The low levels of LiH₁₂¹⁴⁺ as a centred icosahedron

Nucleus 1 (charge 3) is at the origin; nuclei 2–13 (charge 1) are 1.2 from the origin along the cyclic shifts of (0,±2,±(√5+1)). They are held fixed. An electron in ℝ³, at distances r₁, …, r₁₃ from them, has H = −½Δ − 3/r₁ − 1/r₂ − … − 1/r₁₃ in atomic units. Which levels lie below −5.445, and in what order?

Bounds are rounded outwards (lower ones down, upper ones up). Gaps come from the printed bounds, as does the estimate's percentage error, which is rounded down.

The point group Ih makes the sites within {2–13} equivalent. Its 10 symmetry sectors are named here by a function that belongs to each, about the centroid, (s) being the invariant one; (x,y,z) and (P₃ about a fivefold axis) are 3-fold, and (xyz) is 4-fold, and (xy) is 5-fold. The second level of (s) is called 2(s). One s orbital on each of the 13 sites spans 2×(s), (x,y,z), (xy) and (P₃ about a fivefold axis).

Charge 3 alone has shells at −9/2, −9/8 and −1/2, and the others add −10.0 at its site. First-order perturbation theory within each shell is uncertified, and its states needn't resemble the true ones. Matched to each sector's levels by rank, it puts 1(s) near −14.47, 1(x,y,z) near −8.698, 2(s) near −7.635, 1(xy) near −4.473, 2(x,y,z) near −4.072 and 3(s) near −3.779.

By Birman–Schwinger, the levels below −(3.3)²/2 are as many as the eigenvalues above 3.3 of Σ ZᵢPᵢₙ/n, where Zᵢ is site i's charge and Pᵢₙ projects on its shell n of Sturmians (hydrogen orbitals with exponent 3.3) in the inner product of −½Δ + 5.445. Past shell N, replacing 1/n by 0 can only lower that count, and by 1/(N+1) only raise it. The larger count is finite once 15/(N+1) < 3.3, from N = 4 on. Interval arithmetic gives these numbers of levels in each sector, and of states in all:
N | (s) | (x,y,z) | (xy) | (xyz) | (P₃ about a fivefold axis) | others | states | time
2 | ≥1 | ≥0 | ≥0 | ≥0 | ≥0 | ≥0 | ≥1 | 7 ms
3 | ≥1 | ≥1 | ≥0 | ≥0 | ≥0 | ≥0 | ≥4 | 8 ms
4 | 2–5 | 1–4 | 0–3 | 0–1 | 0–2 | 0–1 | 5–46 | 20 ms
6 | 2–3 | 2 | 1 | 0–1 | 0–1 | 0 | 13–21 | 40 ms
8 | 3 | 2 | 1 | 1 | 1 | 0 | 21 | 70 ms
So exactly 21 states, not counting spin, lie below −5.445.

Moving the exponent from 3.3 until a count changes encloses each level E.
level | N=4 (80 ms) | N=8 (0.1 s) | N=16 (1.5 s) | functions | last gap/(−E)
1(s) | [−15.7, −12.0] | [−14.60, −14.32] | [−14.496, −14.455] | 260 | 0.3%
2(s) | [−11.0, −6.3] | [−9.65, −9.39] | [−9.550, −9.513] | 260 | 0.4%
3(s) | [−7.92, −2.81] | [−6.02, −5.65] | [−5.896, −5.861] | 260 | 0.6%
1(x,y,z) | [−10.7, −7.9] | [−10.283, −10.256] | [−10.2750, −10.2722] | 580 | 0.03%
2(x,y,z) | [−7.64, −3.67] | [−6.567, −6.473] | [−6.5539, −6.5509] | 580 | 0.05%
1(xy) | [−8.81, −5.16] | [−8.078, −8.018] | [−8.0648, −8.0602] | 894 | 0.06%
1(xyz) | [−6.83, −2.70] | [−5.845, −5.763] | [−5.83864, −5.83797] | 641 | 0.01%
1(P₃ about a fivefold axis) | [−7.85, −2.92] | [−6.43, −6.25] | [−6.3965, −6.3870] | 570 | 0.1%
Of 24 pairs of levels in different sectors, these columns order 7, 23 and 24. N = 16 proves 1(s) < 1(x,y,z) < 2(s) < 1(xy) < 2(x,y,z) < 1(P₃ about a fivefold axis) < 3(s) < 1(xyz).

The first excitation, to 1(x,y,z), costs between 4.18 and 4.23. Among the pairs of levels in different sectors that the first-order estimate orders, these bounds confirm 11 and reverse none. The estimate −4.473 for 1(xy) is at least 44% too high.

With all lengths times 2, N = 16 gives 1(s) in [−9.59, −9.38], 1(x,y,z) in [−6.0834, −6.0793], 2(s) in [−6.064, −6.004], 1(xy) in [−5.1501, −5.1432], 2(x,y,z) in [−4.745, −4.730], 1(P₃ about a fivefold axis) in [−4.626, −4.608], 3(s) in [−4.523, −4.423] and 1(xyz) in [−4.1600, −4.1589]. So these levels have the same order at both sizes.